Error bounds on the dipole moment μ_x of alanine

Alanine, C₃H₇NO₂, has the SMILES CC(N)C(=O)O, whose order numbers its heavy atoms. The conformer taken has these (x, y, z) in Å: C1 (0.14, −1.16, 1.06), C2 (−0.40, 0.05, 0.29), N3 (0.04, 1.30, 0.91), C4 (−0.10, −0.11, −1.21), O5 (−0.05, −1.16, −1.81), O6 (0.07, 1.09, −1.83), H on C1 (−0.18, −1.09, 2.11), H on C1 (1.24, −1.17, 1.04), H on C1 (−0.22, −2.09, 0.63), H on C2 (−1.50, 0.03, 0.35), H on N3 (−0.30, 2.09, 0.37), H on N3 (1.06, 1.35, 0.87), H on O6 (0.21, 0.88, −2.77). Ĥ is the Coulomb Hamiltonian of 36 electrons (12 more are frozen) in 19 orbitals: 7a² 8a² 9a² 10a² 11a² 12a² 13a² 14a² 15a² 16a² 17a² 18a² 19a² 20a² 21a² 22a² 23a² 24a² of Hartree–Fock (RHF) in cc-pVDZ, and the lowest of the 13 virtual combinations closest to the STO-3G space. Its rounded integrals define a finite-basis problem, not the continuum one. Energies are in mEh, with totals counted from E(RHF) = −321.897 Eh. The Fock levels are 7a −1464 (44% on O6), 8a −1361 (45% on O5), 9a −1197 (49% on N3), 10a −1012 (27% on C1), 11a −903 (23% on H), 12a −793, 13a −705, 14a −696, 15a −677 (32% on N3), 16a −623 (36% on O6), 17a −601 (34% on O6), 18a −587 (29% on H), 19a −530, 20a −522 (32% on C1), 21a −507 (34% on H), 22a −479 (49% on O5), 23a −477 (53% on O5), 24a −397 (59% on N3) and 25a 251 (61% on C4). Percentages are uncertified weights of orbitals on atoms (all H together) and, below, of vectors in excitations i → a of the RHF determinant (only the largest are listed).

ψ is the lowest of 190 ¹A states (in C₁), and A is the dipole moment μ_x, Σqx over all charges q, about the centre of nuclear charge (in D). Operators are projected on these states. Enclose ⟨A⟩ in ψ from the means E, a and standard deviations σ, Δ of Ĥ, A in trial states φ: the normalized Møller–Plesset wavefunctions through a given order. A sharp floor under the second level may be used. Bounds are rounded outwards. Widths are taken from the printed bounds; other table entries, intermediate steps and diagnostics use unrounded values.

As an exception, ratios quoted in the text come from the printed numbers. Bounds on sin θ and the margin after ± are rounded up, and the worst-case cos θ down.

The one-electron matrix of A has the rounded eigenvalues −4.48, −3.39, −2.15, −1.62, −1.24, −0.63, −0.28, −0.17, −0.02, 0.01, 0.11, 0.36, 0.43, 1.03, 1.19, 1.36, 1.76, 2.23, 5.5, and the frozen electrons add 1.19. Filling the unrounded ones from either end with 18 pairs gives A₋ = −9.9 ≤ A ≤ A₊ = 10.1. Shell by shell, RHF gives 1.1881 (frozen electrons) − 2×0.1984 (7a) − 2×0.0544 (8a) − 2×0.0743 (9a) + 2×0.0746 (10a) − 2×0.0953 (11a) + 2×0.3261 (12a) − 2×0.1428 (13a) + 2×0.3094 (14a) + 2×0.2814 (15a) − 2×0.4693 (16a) − 2×0.0812 (17a) − 2×0.8215 (18a) + 2×0.0780 (19a) + 2×0.0651 (20a) − 2×0.0108 (21a) − 2×0.0173 (22a) + 2×0.2030 (23a) + 2×0.2063 (24a) ≈ 0.345. The determinant's Δ² = 2×0.848² (12a → 25a) + 2×0.742² (11a → 25a) + 2×0.657² (14a → 25a) + 2×0.592² (13a → 25a) + 2×0.457² (21a → 25a) + 2×0.444² (24a → 25a) + … ≈ 2.39², and its σ² = 160² is 35% 23a² → 25a², 13% 16a² → 25a² and 11% 16a 23a → 25a². The second ¹A level (47% 22a → 25a), rounded down, is β = 245. A verified Cholesky factorization of Ĥ − β plus a rank-one term proves that only ψ lies below it (this step needs the whole matrix, and is not timed below).

Write ψ = φ cos θ + χ sin θ, with χ ⊥ φ. Any admixture of levels above β adds to the spread of φ's energy, so (Temple, Eckart) tan θ ≤ σ/(β − E), which for order 1 is 49.92/(245 + 19.3): at worst, sin θ = 0.1856 and cos θ = 0.9826. If B ⪰ 0 has mean b in φ, Cauchy–Schwarz gives ⟨B⟩ ≥ ⟨ψ|B|φ⟩²/b ≥ (b cos θ − Δ sin θ)²/b for a positive bracket (Weinhold). Here a = 0.35 and Δ = 2.339. For B = A + 9.9 the bracket is 10.25×0.9826 − 2.339×0.1856 = 9.64, so ⟨A⟩ ≥ −9.9 + 9.64²/10.25 ≈ −0.9. For B = 10.1 − A the bracket is 9.75×0.9826 − 2.339×0.1856 = 9.15, so ⟨A⟩ ≤ 10.1 − 9.15²/9.75 ≈ 1.6. Without Δ, the bound a ± (A₊ − A₋) sin θ = 0.35 ± 3.72 is 3.0 times as wide.

The same steps for each trial state, with the milliseconds taken to find it, give:
φ | dimension | ms | E | σ | a | Δ | sin θ ≤ | lower | upper
RHF | 1 | <0.1 | 0.0 | 160 | 0.35 | 2.39 | 0.547 | −4.8 | 5.3
order 1 | 190 | 0.1 | −19.3 | 49.9 | 0.35 | 2.34 | 0.186 | −0.9 | 1.6
order 2 | 190 | 0.2 | −21.8 | 20.8 | 0.36 | 2.32 | 0.0779 | −0.06 | 0.78
order 3 | 190 | 0.2 | −22.3 | 9.24 | 0.37 | 2.32 | 0.0346 | 0.19 | 0.55
order 4 | 190 | 0.3 | −22.4 | 4.10 | 0.37 | 2.32 | 0.0154 | 0.30 | 0.45
order 6 | 190 | 0.4 | −22.4 | 0.748 | 0.376 | 2.31 | 0.00280 | 0.362 | 0.389
order 8 | 190 | 0.5 | −22.4 | 0.113 | 0.3762 | 2.31 | 0.000422 | 0.3742 | 0.3782

The RHF value, 0.34517, is first excluded by order 6, and order 8 proves that correlation in this space raises ⟨A⟩ by 0.0290 to 0.0331 D. ⟨A⟩ is positive, as order 3 is the first to prove. The width at order 8 is 13% of 0.0310, the distance from RHF's 0.3452 to the uncertified true 0.3762.

Diagonalization (uncertified) gives E₀ = −22.40 and ⟨A⟩ = 0.37618, and locates the slack. For some of the trial states, the table compares the bound on sin θ that an exact E₀ would allow with the true value, and then shows what the error χ is made of and how much it changes ⟨A⟩:
φ | E − E₀ | Eckart's √((E − E₀)/(β − E₀)) | true sin θ | χ | cosine of χ and (A − a)φ | linear term, sin 2θ ⟨χ, Aφ⟩ | ⟨A⟩ − a
order 1 | 3.1 | 0.11 | 0.068 | 58% doubles | 0.080 | 0.025 | 0.026
order 2 | 0.63 | 0.049 | 0.032 | 53% singles | 0.088 | 0.013 | 0.013
order 3 | 0.13 | 0.022 | 0.015 | 56% singles | 0.086 | 0.0060 | 0.0060
order 4 | 0.025 | 0.0098 | 0.0067 | 56% singles | 0.080 | 0.0025 | 0.0025
order 6 | 0.00082 | 0.0018 | 0.0012 | 54% singles | 0.064 | 0.00035 | 0.00035

At order 2, the bound on sin θ is 2.4 times the truth: it allows for an error only 267 above E₀, while the root-mean-square excitation is 642.

With order 8's sin θ ≤ 0.000422, other observables are bounded too:
observable | range | RHF | a | Δ | lower | upper
dipole moment μ_y, Σqy over all charges q, about the centre of nuclear charge (in D) | [−13.1, 21.7] | 1.5147 | 1.1862 | 3.44 | 1.1832 | 1.1892
dipole moment μ_z, Σqz over all charges q, about the centre of nuclear charge (in D) | [−10.5, 29.3] | −0.3605 | −0.5740 | 2.43 | −0.5761 | −0.5719

Varying C4–O6 (moving its two sides rigidly), with new orbitals, order 8 gives:
C4–O6 | β − E | σ | sin θ ≤ | range | a | Δ | lower | upper
1.20 Å | 298 | 0.102 | 0.000342 | [−9.8, 10.3] | 0.4559 | 2.29 | 0.4543 | 0.4575
1.36 Å | 267 | 0.113 | 0.000422 | [−9.9, 10.1] | 0.3762 | 2.31 | 0.3742 | 0.3782
1.60 Å | 248 | 0.102 | 0.000411 | [−10, 10] | 0.2493 | 2.36 | 0.2473 | 0.2513
1.80 Å | 243 | 0.103 | 0.000425 | [−10.2, 9.8] | 0.1370 | 2.39 | 0.1350 | 0.1391
2.20 Å | 123 | 0.479 | 0.00390 | [−11, 8.6] | 0.079 | 0.896 | 0.072 | 0.087

So ⟨A⟩ falls at each step from 1.20 Å to 2.20 Å.